Tsirelson's bound for a Bell operator with 6 + 4 observables

Hermitian operators Aᵢ on one system and Bⱼ on another all square to 1. Let E₀ be the least mean of H over all such operators and all states. Does the bound for numbers ±1 still hold?
  (a) H = A₁(2B₁ + B₂) + A₂(2B₁ + 2B₂ + 2B₃ + B₄) + A₃(2B₁ − 2B₂ + B₄) + A₄(B₁ − B₄) + A₅(B₂ + B₃) + A₆(B₂ − B₃ + 2B₄)
  (b) H = A₁(2B₁ + 2B₂) + A₂(B₁ + B₂ − B₃ − 2B₄) + A₃(B₁ + B₂ − B₄) + A₄(B₁ + 2B₄) + A₅(B₂ + B₃) + A₆(B₂ + 2B₃ + 2B₄)
  (c) H = A₁(B₁ + B₂) + A₂(B₁ + B₂ + B₃ − B₄) + A₃(B₁ + B₂ − B₄) + A₄(B₁ + B₄) + A₅(B₂ − B₃) + A₆(B₂ + B₃ − B₄)

Bounds are rounded outwards (lower ones down, upper ones up). Percentages come from the rounded numbers as printed.

(a) Write H = Σ AᵢCᵢ. With numbers ±1, the best A's give −Σ|Cᵢ|, and B₁ = 1 loses nothing. The signs of the B's give Σ|Cᵢ| = 15 for ++++, 15 for +++−, 11 for ++−+, 7 for ++−−, 9 for +−++, 11 for +−+−, 11 for +−−+, 13 for +−−−. So classically H ≥ −15.

For operators, with braces for anticommutators,
  C₁² = 5 + 2{B₁, B₂}
  C₂² = 13 + 4{B₁, B₂} + 4{B₁, B₃} + 2{B₁, B₄} + 4{B₂, B₃} + 2{B₂, B₄} + 2{B₃, B₄}
  C₃² = 9 − 4{B₁, B₂} + 2{B₁, B₄} − 2{B₂, B₄}
  C₄² = 2 − {B₁, B₄}
  C₅² = 2 + {B₂, B₃}
  C₆² = 6 − {B₂, B₃} + 2{B₂, B₄} − 2{B₃, B₄}
Weights are chosen roughly in proportion to 1/√⟨Cᵢ²⟩ at a numerical minimum of ⟨H⟩. The anticommutators cancel or fit into squares: W = 2C₁² + C₂² + 2C₃² + 5C₄² + 3C₅² + 2C₆² = 69 + 4{B₁, B₃} + {B₁, B₄} + 5{B₂, B₃} + 2{B₂, B₄} − 2{B₃, B₄} = 89 − [(1/5)(5B₁ − 4B₃ − B₄)² + (1/5)(−5B₂ + 3B₃ + 2B₄)² + 2(B₂ − B₃)²] ≤ 89. As ⟨AᵢCᵢ⟩² ≤ ⟨Cᵢ²⟩, Cauchy–Schwarz gives ⟨H⟩² ≤ (1/2 + 1 + 1/2 + 1/5 + 1/3 + 1/2)·89 = 8099/30, and E₀ ≥ −16.4307.

In a singlet, spin components along unit vectors a and b have the mean product −a·b, so an Aᵢ along Cᵢ gives minus its length. With Pauli matrices Z and X, take B₁ = Z, B₂ = (4/5)Z + (3/5)X, B₃ = (3/5)Z + (4/5)X, B₄ = (3/5)Z − (4/5)X. Then
  C₁ = (14/5)Z + (3/5)X, of length √205/5
  C₂ = (27/5)Z + 2X, of length √829/5
  C₃ = Z − 2X, of length √5
  C₄ = (2/5)Z + (4/5)X, of length 2√5/5
  C₅ = (7/5)Z + (7/5)X, of length 7√2/5
  C₆ = (7/5)Z − (9/5)X, of length √130/5
and ⟨H⟩ ≤ −16.0127, which breaks the classical bound.

Hence −16.4307 ≤ E₀ ≤ −16.0127, a gap of 41% of the trial state's violation of the classical bound (16.0127 − 15 = 1.0127).

(b) The signs of the B's give Σ|Cᵢ| = 16 for ++++, 14 for +++−, 10 for ++−+, 16 for ++−−, 10 for +−++, 4 for +−+−, 8 for +−−+, 12 for +−−−. So classically H ≥ −16.

For operators,
  C₁² = 8 + 4{B₁, B₂}
  C₂² = 7 + {B₁, B₂} − {B₁, B₃} − 2{B₁, B₄} − {B₂, B₃} − 2{B₂, B₄} + 2{B₃, B₄}
  C₃² = 3 + {B₁, B₂} − {B₁, B₄} − {B₂, B₄}
  C₄² = 5 + 2{B₁, B₄}
  C₅² = 2 + {B₂, B₃}
  C₆² = 9 + 2{B₂, B₃} + 2{B₂, B₄} + 4{B₃, B₄}
Then W = 2C₁² + 2C₂² + 3C₃² + 3C₄² + 4C₅² + 2C₆² = 80 + 13{B₁, B₂} − 2{B₁, B₃} − {B₁, B₄} + 6{B₂, B₃} − 3{B₂, B₄} + 12{B₃, B₄} = 133 − [(1/3)(B₁ − 3B₂ + 6B₃ − 6B₄)² + (3B₁ − 3B₂ + B₄)² + 3(−B₁ + B₂)² + (2/3)B₁²] ≤ 133. So ⟨H⟩² ≤ (1/2 + 1/2 + 1/3 + 1/3 + 1/4 + 1/2)·133 = 3857/12, and E₀ ≥ −17.9281.

Take B₁ = Z, B₂ = Z, B₃ = (5/13)Z + (12/13)X, B₄ = X. Then
  C₁ = 4Z, of length 4
  C₂ = (21/13)Z − (38/13)X, of length √1885/13
  C₃ = 2Z − X, of length √5
  C₄ = Z + 2X, of length √5
  C₅ = (18/13)Z + (12/13)X, of length 6√13/13
  C₆ = (23/13)Z + (50/13)X, of length √3029/13
and ⟨H⟩ ≤ −17.7095, which breaks the classical bound.

Hence −17.9281 ≤ E₀ ≤ −17.7095, a gap of 13% of the trial state's violation of the classical bound (17.7095 − 16 = 1.7095).

(c) The signs of the B's give Σ|Cᵢ| = 8 for ++++, 12 for +++−, 8 for ++−+, 10 for ++−−, 6 for +−++, 6 for +−+−, 8 for +−−+, 2 for +−−−. So classically H ≥ −12.

For operators,
  C₁² = 2 + {B₁, B₂}
  C₂² = 4 + {B₁, B₂} + {B₁, B₃} − {B₁, B₄} + {B₂, B₃} − {B₂, B₄} − {B₃, B₄}
  C₃² = 3 + {B₁, B₂} − {B₁, B₄} − {B₂, B₄}
  C₄² = 2 + {B₁, B₄}
  C₅² = 2 − {B₂, B₃}
  C₆² = 3 + {B₂, B₃} − {B₂, B₄} − {B₃, B₄}
Then W = C₁² + C₂² + C₃² + 4C₄² + 3C₅² + C₆² = 26 + 3{B₁, B₂} + {B₁, B₃} + 2{B₁, B₄} − {B₂, B₃} − 3{B₂, B₄} − 2{B₃, B₄} = 38 − [(1/2)(2B₁ − 3B₂ − B₃ − 2B₄)² + (1/2)(B₂ − B₃)² + (B₃ + B₄)²] ≤ 38. So ⟨H⟩² ≤ (1 + 1 + 1 + 1/4 + 1/3 + 1)·38 = 1045/6, and E₀ ≥ −13.1973.

Take B₁ = Z, B₂ = Z, B₃ = (3/5)Z + (4/5)X, B₄ = −(4/5)Z − (3/5)X. Then
  C₁ = 2Z, of length 2
  C₂ = (17/5)Z + (7/5)X, of length 13√2/5
  C₃ = (14/5)Z + (3/5)X, of length √205/5
  C₄ = (1/5)Z − (3/5)X, of length √10/5
  C₅ = (2/5)Z − (4/5)X, of length 2√5/5
  C₆ = (12/5)Z + (7/5)X, of length √193/5
and ⟨H⟩ ≤ −12.8458, which breaks the classical bound.

Hence −13.1973 ≤ E₀ ≤ −12.8458, a gap of 42% of the trial state's violation of the classical bound (12.8458 − 12 = 0.8458).